Confining the equilibrium size of ¹E′ in two electrons on four charges 2/3 (centred triangle)

Two electrons move in the continuum around fixed point charges: X(2), X(3) and X(4) form an equilateral triangle, at a distance R from X(1) at its centre. In atomic units Ĥ = h₁ + h₂ + 1/r₁₂ + C/R, with h = −∇²/2 − (2/3)/r_X(1) − (2/3)/r_X(2) − (2/3)/r_X(3) − (2/3)/r_X(4). Here C/R is the centres' exact repulsion, so C is 3·(4/9)/1 + 3·(4/9)/1.732 ≈ 2.103. The point group is D3h, with X(1) at (0, 0, 0)R, X(2) at (1.00, 0, 0)R, X(3) at (−0.50, 0.87, 0)R and X(4) at (−0.50, −0.87, 0)R. E(R) is the lowest level in ¹E′ (transforming like x). Where is its minimum, with the shape held fixed?

Bounds are rounded outwards (lower ones down, upper ones up), C is rounded down in the bound for small R, and each chord's constant term comes from its rounded slope. Gaps and percentages come from the printed numbers, and the gaps are rounded up.

At each size, h is replaced by certified lower bounds on its levels, and 1/r₁₂ by the smaller (Q r₁₂ Q)⁻¹ on a set Q of orbital pairs. That is Bazley's lower bound on E, and it also gives a ρ below the next level. A normalized ψ of K correlated Gaussians gives the upper bound λ, with residual r = (Ĥ − λ)ψ. For a shift c that makes Ĥ + c positive, (Ĥ − E)(Ĥ − ρ)/(Ĥ + c) ≥ 0. This weighted form of Temple's inequality puts E within the gap μ(ρ + c)/(ρ − λ) of λ, for a certified μ ≥ ⟨r|(Ĥ + c)⁻¹|r⟩, rounded up far enough to cover the rounding of λ. An uncertified scan with a small basis locates the well and guides the choice of sizes. At R = 3.61, where ρ = −0.413 and c = 1.788:

K | λ | weighted gap
8 | −0.5312 | 0.0102·1.375/0.1182 ≤ 0.1187
16 | −0.5353 | 0.00272·1.375/0.1223 ≤ 0.0306
32 | −0.53635 | 0.000492·1.375/0.12335 ≤ 0.00549
64 | −0.536531 | 6.10×10⁻⁵·1.375/0.123531 ≤ 0.000679
128 | −0.5365524 | 7.36×10⁻⁶·1.375/0.1235524 ≤ 0.0000820

The well's lowest upper bound is U = −0.5365524, at R = 3.61. Other sizes, each with its own c, can do with fewer Gaussians where they lie well above that:

R | Bazley | ρ | K | λ | weighted gap | best lower bound L | seconds
0.9 | 0.1190 | 0.308 | 8 | 0.141 | 0.0173·3.672/0.167 ≤ 0.381 | 0.1190 | 11
2 | −0.4715 | −0.299 | 32 | −0.46204 | 0.000696·1.86/0.16304 ≤ 0.00795 | −0.46999 | 13
2.9 | −0.5343 | −0.385 | 64 | −0.528237 | 6.76×10⁻⁵·1.5/0.143237 ≤ 0.000708 | −0.528945 | 19
3.35 | −0.5402 | −0.404 | 128 | −0.5356635 | 7.20×10⁻⁶·1.419/0.1316635 ≤ 0.0000776 | −0.5357411 | 60
3.5 | −0.5408 | −0.409 | 128 | −0.5364029 | 7.19×10⁻⁶·1.401/0.1274029 ≤ 0.0000791 | −0.5364820 | 60
3.61 | −0.5401 | −0.413 | 128 | −0.5365524 | 7.36×10⁻⁶·1.375/0.1235524 ≤ 0.0000820 | −0.5366344 | 63
3.73 | −0.5402 | −0.418 | 128 | −0.5363977 | 6.46×10⁻⁶·1.369/0.1183977 ≤ 0.0000747 | −0.5364724 | 40
3.9 | −0.5390 | −0.423 | 128 | −0.5357057 | 6.42×10⁻⁶·1.348/0.1127057 ≤ 0.0000768 | −0.5357825 | 53
4.4 | −0.5341 | −0.440 | 128 | −0.5314490 | 6.33×10⁻⁶·1.313/0.0914490 ≤ 0.0000909 | −0.5315399 | 63
5.9 | −0.5138 | −0.464 | 16 | −0.5111 | 0.00196·1.29/0.0471 ≤ 0.0537 | −0.5138 | 15
10 | −0.4830 | −0.468 | 8 | −0.4772 | 0.00308·1.412/0.0092 ≤ 0.4728 | −0.4830 | 17

Scaling lengths by R turns R²Ĥ into a kinetic energy plus R times a fixed potential, so R²E is concave and lies above its chords. Between sizes a and b, R²(E − U) is therefore at least its own chord less |U|(R − a)(b − R). Give each size with L > U the reach w = R√((L − U)/|U|), rounded down. By Cauchy–Schwarz, E stays above U between two sizes whose reaches add up to more than the step between them:

R | L − U | w | w + next w, against the step
0.9 | 0.6555524 | 0.994 | 1.698 > 1.1
2 | 0.0665624 | 0.704 | 1.049 > 0.9
2.9 | 0.0076074 | 0.345 | 0.475 > 0.45
3.35 | 0.0008113 | 0.13 | 0.17 > 0.15
3.5 | 0.0000704 | 0.04 | —
3.61 | −0.0000820 | no reach | —
3.73 | 0.0000800 | 0.0455 | 0.1925 > 0.17
3.9 | 0.0007699 | 0.147 | 0.572 > 0.5
4.4 | 0.0050125 | 0.425 | 1.635 > 1.5
5.9 | 0.0227524 | 1.21 | 4.36 > 4.1
10 | 0.0535524 | 3.15 | —

For small R, uniting the centres and dropping the electrons' repulsion (1s², charge 8/3) gives E ≥ −64/9 + 2.1031/R, which is at least −0.11 up to R = 0.3. Its reach there is 0.267, and 1.261 > 0.6 joins it to R = 0.9. Over R ≤ 10, then, E is lowest between R = 3.5 and 3.73 (±3.2%), which proves a local minimum. The chords there, rounded down to R²E ≥ 6.8416442 − 3.8324425R and 7.1581387 − 3.9201141R, keep E above −0.536700 and −0.536708, so that minimum is in [−0.536708, −0.5365524]. Reaching R = 10 from there costs at least 0.0535524. The minimum is between 0.0921079 and 0.092264 below separated centres with one 1s electron on a charge 2/3 and one 1s electron on another charge 2/3 (−2/9 − 2/9 = −4/9), a depth known to ±0.085%. Other ways of breaking up, or of changing shape, may lie lower. Bazley's bounds alone first exceed U at R = 2.9 and 4.4, going outwards.